LiH³⁺ at a bond length of 0.3: a lower bound from the local energy, built term by term

An electron moves around two fixed nuclei on the z axis: A, of charge 3, at z = −0.15, and B, of charge 1, at z = 0.15. Its distances are a from A and b from B. E is the ground-state energy. In atomic units, without the constant Coulomb energy between A and B,
  H = −∇²/2 + V, with V = −3/a − 1/b.
A large variational calculation gives E ≈ −7.01132 (computed), and the continuum starts at 0. The task is to prove a lower bound without a basis set.

Use the prolate spheroidal coordinates λ = 10(a + b)/3 and μ = 10(a − b)/3, and let p = λ² − μ², so that λ ≥ 1, −1 ≤ μ ≤ 1 and V = 40μ/(3p) − 80λ/(3p). The lowest state is unique and has no nodes, so it is a function of λ and μ. With Δ = ∇²,
  |∇λ|² = 400(λ² − 1)/(9p), |∇μ|² = 400(1 − μ²)/(9p), ∇λ·∇μ = 0, Δλ = 800λ/(9p), Δμ = −800μ/(9p).

The local energy of φ = exp(−S) is
  W = Hφ/φ = V + ΔS/2 − |∇S|²/2.
For any state ψ of this form, integration by parts gives ⟨ψ|H − W|ψ⟩ = ∫|∇ψ − ψ∇φ/φ|²/2 ≥ 0, so E ≥ inf W (Barta's inequality). Here S must be finite inside the region. It may have cusps, but no kink across a surface, which would add a delta function to W. W is concave in the coefficients of S, so optimizing them is a convex problem with one constraint for each configuration, and only a few constraints are active. Adding a multiple of f to S changes W at the rate Δf/2 − ∇S·∇f. It can raise the best bound by at most its coefficient times the sum of these rates, weighted by the active constraints' Lagrange multipliers. Limits are for ε → 0⁺. Where W diverges, the constraint is that its leading coefficient is not negative, and the rates are those of that coefficient. The rates use the printed coefficients. Multipliers and optimized values are only computed. The multipliers add up to 1, apart from those where W diverges, and negligible ones are left out. “Proved” means that W ≥ the bound, with its denominators cleared, was verified rigorously for all configurations by Bernstein subdivision. Proved bounds are rounded down, and the gaps and their percentages come from the bounds and E as printed.

Start with S = αλ + βμ, for which
  W = −200α²(λ² − 1)/(9p) − 200β²(1 − μ²)/(9p) + 80(5α − 3)λ/(9p) + 40(3 − 10β)μ/(9p).
With β = 0.3 and α = 0.6, E ≥ −8 is proved, which leaves a gap of 0.99 to the computed E.
At the optimum, the active constraints are:
  (1) λ = 6, μ = 1 (on the axis, 0.75 from B): W = −200α²/9 + 160α/21 − 80β/63 − 88/21, multiplier 1
  (2) λ = 1, μ = ε − 1 (at A): εW → 200α/9 + 200β/9 − 20, multiplier 0.46
  (3) λ = 1 + ε, μ = 1 (at B): εW → 200α/9 − 200β/9 − 20/3, multiplier 0.4
Constraint (1) lies on μ = 1, where
  W = −200α²/9 + 40(3 − 10β)/(9(λ² − 1)) + 80(5α − 3)λ/(9(λ² − 1)).

Each new term comes from a scan of simple ones, with constants sized from the variational wave function. Every candidate in turn is added, with all the coefficients roughly optimized, and one is picked by how much of the gap it closes, with a penalty for a long Δf. The other candidates shown are sampled afterwards, favouring those that gain, but leaving out any that beat it or nearly tie. Pairs of the candidates shown are tried too, though some may be skipped. A pair is kept only if it looks clearly better than those tried that include the term picked and have no tiny coefficient. The search also tries dropping a term that it added earlier, or changing any constant in it. These tries are reported only when they are adopted.

Round 1. About 55 candidates are tried for a term γf, including these:
  f = 1/λ, Δf = −800/(9λ³p).
  f = λμ², Δf = 800(λ − 2λμ²)/(9p).
  f = ln(4 − μ), Δf = (800μ/(4 − μ) − 400(1 − μ²)/(4 − μ)²)/(9p).
  f = λμ, Δf = 0.
  f = μ²/λ, Δf = 800(1/λ − μ²/λ³ − 3μ²/λ)/(9p).
  f = μ⁶, Δf = 800(5μ⁴ − 7μ⁶)/(3p).
  f = ln(3 − μ²), Δf = (800(3μ² − 1)/(3 − μ²) + 1600(μ⁴ − μ²)/(3 − μ²)²)/(9p).
With all the coefficients optimized again:
  f | rates at (1), (2), (3) | weighted sum | best γ | bound
  1/λ | 0.73, −22, −22 | −18 | no gain (meaning under about 1% of what is left to gain)
  λμ² | −34, −22, −22 | −53 | −0.029 | −7.57
  ln(4 − μ) | 0.42, −4.4, 7.4 | 1.4 | 1.3 | −7.16
  λμ | −27, 0, 0 | −27 | no gain
  μ²/λ | 0.31, −67, −67 | −57 | −0.075 | −7.54
  μ⁶ | −7.6, −130, −130 | −120 | −0.011 | −7.57
  ln(3 − μ²) | 1.3, 22, 22 | 20 | 0.10 | −7.22
Keep ln(4 − μ), so that S = αλ + βμ + γ ln(4 − μ).
With γ = 1.3, β = 0.633 and α = 0.55, E ≥ −7.165 is proved, which leaves a gap of 0.15.
At the optimum, the active constraints are:
  (1) λ = 2.27, μ = 0.24 (0.30 from B): multiplier 0.7
  (2) λ = 2.3, μ = −1 (on the axis, 0.20 from A): multiplier 0.3
Constraint (2) lies on μ = −1, where
  W = −200α²/9 + 40(10β − 2γ − 3)/(9(λ² − 1)) + 80(5α − 3)λ/(9(λ² − 1)).

Round 2. About 55 candidates are tried for a term δf, including these:
  f = 1/λ², Δf = 800(1/λ² − 3/λ⁴)/(9p).
  f = 1/λ.
  f = ln(1 + λ), Δf = 400/(9(λ² − μ²)).
  f = ln(3 + λ + μ), Δf = (800(λ − μ)/(3 + λ + μ) + 400(μ² − λ²)/(3 + λ + μ)²)/(9p).
  f = ln(10 + λ), Δf = (800λ/(10 + λ) − 400(λ² − 1)/(10 + λ)²)/(9p).
With all the coefficients optimized again:
  f | rates at (1), (2) | weighted sum | best δ | bound
  1/λ² | 4.1, 4.9 | 4.3 | 0.0088 | −7.121
  1/λ | 3.1, 3.8 | 3.3 | 0.020 | −7.099
  ln(1 + λ) | −1.7, −2.2 | −1.9 | −0.067 | −7.037
  ln(3 + λ + μ) | −1.6, 1.1 | −0.79 | −0.074 | −7.122
  ln(10 + λ) | −0.13, −0.20 | −0.15 | −0.26 | −7.126
Keep ln(1 + λ), so that S = αλ + βμ + γ ln(4 − μ) + δ ln(1 + λ).
With δ = −0.067, γ = 1.26, β = 0.623 and α = 0.5627, E ≥ −7.039 is proved, which leaves a gap of 0.028.
At the optimum, the active constraints are:
  (1) λ = 1.93, μ = 0.24 (0.25 from B): multiplier 0.58
  (2) λ = 1.93, μ = −1 (on the axis, 0.14 from A): multiplier 0.22
  (3) λ = 1/ε + 1, μ = 0 (far away, in the midplane): W → −200α²/9, multiplier 0.2
Constraint (3) lies on λ = 1/ε + 1, where
  W → −200α²/9.

Round 3. About 50 candidates are tried for a term ηf, including these:
  f = μ²/λ.
  f = ln(10 + λ + μ), Δf = (800(λ − μ)/(10 + λ + μ) + 400(μ² − λ²)/(10 + λ + μ)²)/(9p).
  f = λμ².
  f = ln(2 − μ), Δf = (800μ/(2 − μ) − 400(1 − μ²)/(2 − μ)²)/(9p).
  f = ln(3 + μ), Δf = (400(μ² − 1)/(3 + μ)² − 800μ/(3 + μ))/(9p).
With all the coefficients optimized again:
  f | rates at (1), (2), (3) | weighted sum | best η | bound
  μ²/λ | 4.56, −12.7, 0 | −0.15 | no gain
  ln(10 + λ + μ) | −0.20, 2.0, 0 | 0.32 | 0.0039 | −7.0366
  λμ² | 16.6, −55.5, 0 | −2.6 | no gain
  ln(2 − μ) | 1.7, −5.4, 0 | −0.20 | −0.093 | −7.0166
  ln(3 + μ) | −2.5, 8.2, 0 | 0.35 | 0.069 | −7.0226
Keep ln(2 − μ), so that S = αλ + βμ + γ ln(4 − μ) + δ ln(1 + λ) + η ln(2 − μ).
With η = −0.093, δ = −0.0688, γ = 1.556, β = 0.6529 and α = 0.5619, E ≥ −7.0169 is proved, which leaves a gap of 0.0056.
At the optimum, the active constraints are:
  (1) λ = 1.93, μ = 0.04 (0.28 from B): multiplier 0.57
  (2) λ = 1/ε + 1, μ = 0 (far away, in the midplane): W → −200α²/9, multiplier 0.2
  (3) λ = 1.93, μ = −1 (on the axis, 0.14 from A): multiplier 0.19
  (4) λ = 1.9, μ = 1 (on the axis, 0.14 from B): multiplier 0.04

Round 4. About 45 candidates are tried for a term ζf, including these:
  f = ln(3 − μ²).
  f = ln(0.3 + μ²), Δf = (800(1 − 3μ²)/(0.3 + μ²) + 1600(μ⁴ − μ²)/(0.3 + μ²)²)/(9p).
  f = μ⁶.
  f = λμ².
  f = 1/(1.5 − μ), Δf = (800(1 − μ²)/(1.5 − μ)³ − 800μ/(1.5 − μ)²)/(9p).
With all the coefficients optimized again:
  f | rates at (1), (2), (3), (4) | weighted sum | best ζ | bound
  ln(3 − μ²) | −3.9, 0, 16, 17 | 1.5 | 0.0022 | −7.0154
  ln(0.3 + μ²) | 38, 0, −25, −26 | 16 | 0.00012 | −7.0155
  μ⁶ | 0.00046, 0, −98, −100 | −23 | −0.00012 | −7.0158
  λμ² | 22.4, 0, −55.4, −56.3 | −0.01 | no gain
  1/(1.5 − μ) | 1.9, 0, 2.6, −68 | −1.1 | −0.0038 | −7.0133
Keep 1/(1.5 − μ), so that S = αλ + βμ + γ ln(4 − μ) + δ ln(1 + λ) + η ln(2 − μ) + ζ/(1.5 − μ).
With ζ = −0.004, η = −0.133, δ = −0.069, γ = 1.66, β = 0.66137 and α = 0.56178, E ≥ −7.01329 is proved, which leaves a gap of 0.0020.
At the optimum, the active constraints are:
  (1) λ = 1.93, μ = 0.09 (0.28 from B): multiplier 0.38
  (2) λ = 1.93, μ = −0.78 (0.17 from A): multiplier 0.33
  (3) λ = 1/ε + 1, μ = 0 (far away, in the midplane): W → −200α²/9, multiplier 0.2
  (4) λ = 1.93, μ = 0.85 (0.16 from B): multiplier 0.09

Round 5. About 40 candidates are tried for a term κf, including these:
  f = ln(3 + λ²), Δf = (800(3λ² − 1)/(3 + λ²) + 1600(λ² − λ⁴)/(3 + λ²)²)/(9p).
  f = ln(10 + λ²), Δf = (800(3λ² − 1)/(10 + λ²) + 1600(λ² − λ⁴)/(10 + λ²)²)/(9p).
  f = 1/λ.
  f = λ/(1 + λ), Δf = 800/(9(1 + λ)²(λ² − μ²)).
  f = 1/(1.3 + μ), Δf = (800μ/(1.3 + μ)² + 800(1 − μ²)/(1.3 + μ)³)/(9p).
With all the coefficients optimized again:
  f | rates at (1), (2), (3), (4) | weighted sum | best κ | bound
  ln(3 + λ²) | 2.7, 3.2, 0, 3.3 | 2.4 | 0.00048 | −7.01217
  ln(10 + λ²) | 2.6, 3.2, 0, 3.3 | 2.3 | 0.00067 | −7.01216
  1/λ | 3.0, 3.6, 0, 3.8 | 2.7 | 0.00032 | −7.01247
  λ/(1 + λ) | −0.65, −0.78, 0, −0.80 | −0.58 | −0.0022 | −7.01202
  1/(1.3 + μ) | 6.8, 6.0, 0, 3.3 | 4.9 | 0.0000093 | −7.01322
Keep λ/(1 + λ), so that S = αλ + βμ + γ ln(4 − μ) + δ ln(1 + λ) + η ln(2 − μ) + ζ/(1.5 − μ) + κλ/(1 + λ).
With κ = −0.0022, ζ = −0.004, η = −0.133, δ = −0.06826, γ = 1.6597, β = 0.66129 and α = 0.56173, E ≥ −7.01205 is proved, which leaves a gap of 0.00073.

In all, S = 0.56173λ + 0.66129μ + 1.6597 ln(4 − μ) − 0.06826 ln(1 + λ) − 0.133 ln(2 − μ) − 0.004/(1.5 − μ) − 0.0022λ/(1 + λ)
gives E ≥ −7.01205. The gap is 0.074% of the first one, and 0.010% of the binding energy. Optimized, all the terms give −7.01202, and leaving out one that was added earlier would give:
  without ln(4 − μ): −7.073
  without ln(1 + λ): −7.040
  without ln(2 − μ): −7.0251
  without 1/(1.5 − μ): −7.0154